Blume–Capel model on the triangular bilayer, with J₁, J₁′, h and D

The infinite triangular bilayer consists of the integer points (x, y, z) with z = 0 or 1, with metric R² = x² + xy + y² + z². Each site has a spin S = 0 or ±1, and H = Σ J SᵢSⱼ + Σ D Sᵢ² − Σ h Sᵢ, counting each pair once, with couplings labelled by symmetry class.

class | R² | example | pairs per site
1 | 1 | (0,0,0) to (1,0,0), Δz = 0 | 3
1′ | 1 | (0,0,0) to (0,0,1), Δz = ±1 | 1/2

Bound the ground-state energy per site, E₀, for (J₁, J₁′, h, D) = (4, 4, 4, 3), (4, −1, 5, 1), (4, 3, 5, 1) and (4, 1, 1, 4).

With spatial averages M = ⟨S⟩, Q = ⟨S²⟩ and C = ⟨SᵢSⱼ⟩, the energy per site is E = 3J₁C₁ + (1/2)J₁′C₁′ − hM + DQ. An inequality that holds in every state of a small cluster can be averaged over all the cluster's symmetry images. That makes it a linear constraint on these moments in any configuration, periodic or not. Below, a, b, c, … are the values on a cluster's sites, in order, and brackets give the classes of their pairs. Each step adds a constraint that the last optimum violates, and minimizes E again. The steps were picked from a wider search, with the final certificate known.

For (4, 4, 4, 3), E = −4M + 3Q + 12C₁ + 2C₁′. Term by term, E ≥ −18 at the moments (M, Q, C₁, C₁′) = (1, 0, −1, −1).
On the site a (0,0,0), the integer N = a has ⟨N⟩ = M and ⟨N²⟩ = Q, so N(N−1) ≥ 0 gives L₁ = −M + Q ≥ 0. It was −1 at the last optimum; now linear programming gives E ≥ −15 at (1, 1, −1, −1).
On (0,0,0), (1,0,0) [in class 1], (a+b)(a+b−1) ≥ 0 gives L₂ = −M + Q + C₁ ≥ 0. It was −1; now E ≥ −11 at (0, 1, −1, −1).
On the equilateral triangle a (0,0,0), b (1,0,0), c (0,1,0) [all pairs in class 1], (a+b+c)(a+b+c−1) ≥ 0 gives L₃ = −M + Q + 2C₁ ≥ 0. It was −1; now E ≥ −7 at (−1, 1, −1, −1).
On (0,0,0), (0,0,1) [in class 1′], a + b + ab ≥ −1 in all 3² states, so L₄ = 1 + 2M + C₁′ ≥ 0. It was −2; now E ≥ −5 at (0, 1, −1/2, −1).
On the sites of L₃, ab + ac + bc ≥ −1 in all 3³ states, so L₅ = 1 + 3C₁ ≥ 0. It was −1/2; now E ≥ −13/3 at (1/3, 1, −1/3, −1).
On the sites of L₄, (a+b)(a+b−1) ≥ 0 gives L₆ = −M + Q + C₁′ ≥ 0. It was −1/3; now E ≥ −11/3 at (1/3, 1, −1/3, −2/3).
On the sites of L₄, −a − b + ab ≥ −1 in all 3² states, so L₇ = 1 − 2M + C₁′ ≥ 0. It was −1/3; now E ≥ −7/2 at (1/6, 5/6, −1/3, −2/3).
The certificate is E + 7/2 = (3/2)L₃ + 3L₅ + (3/2)L₆ + (1/2)L₇, in which no term is negative. From above, a search of periodic cells suggests S = 0 at (0,0,0); S = −1 at (0,1,0), (1,0,1); otherwise S = +1, with periods (1,1,0), (−1,2,0) (6-site cell). Per cell SᵢSⱼ sums to −6 over 18 and −2 over 3 pairs, which matches the optimum, so E₀ = −7/2.
Relative to the ordering energy (a uniformly random configuration’s energy minus this one’s), 2 + 7/2 = 11/2, the gap went 264%, 209%, 136%, 64%, 27%, 15%, 3.0%, 0, and dropping one constraint reopens it to 9.1% (L₃), 27% (L₅), 9.1% (L₆) or 3.0% (L₇). For general couplings the multipliers are (h + D − J₁′)/2 on L₃, (3J₁ + J₁′ − h − D)/3 on L₅, (J₁′ − h + D)/2 on L₆ and (h − D)/2 on L₇. Varying h alone, the proof holds for 3 ≤ h ≤ 7. Below 3 the structure is beaten by S = −1 at (0,0,0), (0,1,1); S = +1 at (0,1,0), (0,0,1); otherwise S = 0, with periods (1,1,0), (−1,2,0) (6-site cell), with moments (0, 2/3, −1/3, −2/3). Above 7 it is beaten by S = −1 where x − y + z ≡ 0 mod 3; otherwise S = +1 (6-site cell), with moments (1/3, 1, −1/3, −1/3).

For (4, −1, 5, 1), E = −5M + Q + 12C₁ − (1/2)C₁′. With L₁ to L₇, E ≥ −31/6 at (1/3, 1, −1/3, 1).
The certificate is E + 31/6 = 5L₃ + (2/3)L₅ + 4(1 − Q) + (1/2)(1 − C₁′). Take S = −1 where x − y ≡ 0 mod 3; otherwise S = +1 (6-site cell). Per cell SᵢSⱼ sums to −6 over 18 and 3 over 3 pairs, which matches the optimum, so E₀ = −31/6.
Relative to the ordering energy, 2/3 + 31/6 = 35/6, dropping one constraint reopens the gap to 29% (L₃) or 23% (L₅). The simpler choice of S = −1 where y + z ≡ 0 mod 2; otherwise S = +1 (4-site cell) has moments (0, 1, −1/3, −1), so the certificate's nonzero terms are L₃ = 1/3 and 1 − C₁′ = 2, and it lies 5·(1/3) + (1/2)·2 = 8/3 above the lower bound.

For (4, 3, 5, 1), E = −5M + Q + 12C₁ + (3/2)C₁′. With L₁ to L₇, E ≥ −31/6 at (1/3, 1, −1/3, −1/3).
The certificate is E + 31/6 = 2L₃ + (8/3)L₅ + (3/2)L₇ + (1 − Q). Take S = −1 where x − y + z ≡ 0 mod 3; otherwise S = +1 (6-site cell). Per cell SᵢSⱼ sums to −6 over 18 and −1 over 3 pairs, which matches the optimum, so E₀ = −31/6.
Relative to the ordering energy, 2/3 + 31/6 = 35/6, dropping one constraint reopens the gap to 11% (L₃), 23% (L₅) or 8.6% (L₇). As M = 1/3 − L₃ + (2/3)L₅ − (1 − Q), any configuration within ε of E₀ has 1/3 − ε ≤ M ≤ 1/3 + (1/4)ε.

For (4, 1, 1, 4), E = −M + 4Q + 12C₁ + (1/2)C₁′. With L₁ to L₇, E ≥ −19/6 at (−2/3, 0, −1/3, 1/3).
On the sites of L₂, (a+b)(a+b+1) ≥ 0 gives L₈ = M + Q + C₁ ≥ 0. It was −1; now E ≥ −13/6 at (−1/6, 1/2, −1/3, −2/3).
On the sites of L₃, (a+b+c)(a+b+c+1) ≥ 0 gives L₉ = M + Q + 2C₁ ≥ 0. It was −1/3; now E ≥ −5/3 at (0, 2/3, −1/3, −2/3).
The certificate is E + 5/3 = 2L₃ + (5/3)L₅ + (1/2)L₆ + (3/2)L₉. Take S = −1 at (0,0,0), (0,1,1); S = +1 at (0,1,0), (0,0,1); otherwise S = 0, with periods (1,1,0), (−1,2,0) (6-site cell). Per cell SᵢSⱼ sums to −6 over 18 and −2 over 3 pairs, which matches the optimum, so E₀ = −5/3.
Relative to the ordering energy, 8/3 + 5/3 = 13/3, the gap went 35%, 12%, 0, and dropping one constraint reopens it to 15% (L₃), 19% (L₅), 3.8% (L₆) or 12% (L₉). For general couplings the multipliers are (h + D − J₁′)/2 on L₃, (3J₁ + J₁′ − 2D)/3 on L₅, J₁′/2 on L₆ and (D − h)/2 on L₉. Varying h alone, the proof holds for −3 ≤ h ≤ 4. Above 4 the structure is beaten by S = 0 at (0,0,0); S = −1 at (0,1,0), (1,0,1); otherwise S = +1, with periods (1,1,0), (−1,2,0) (6-site cell), with moments (1/6, 5/6, −1/3, −2/3).

The searches whose results were kept took 0.2 s.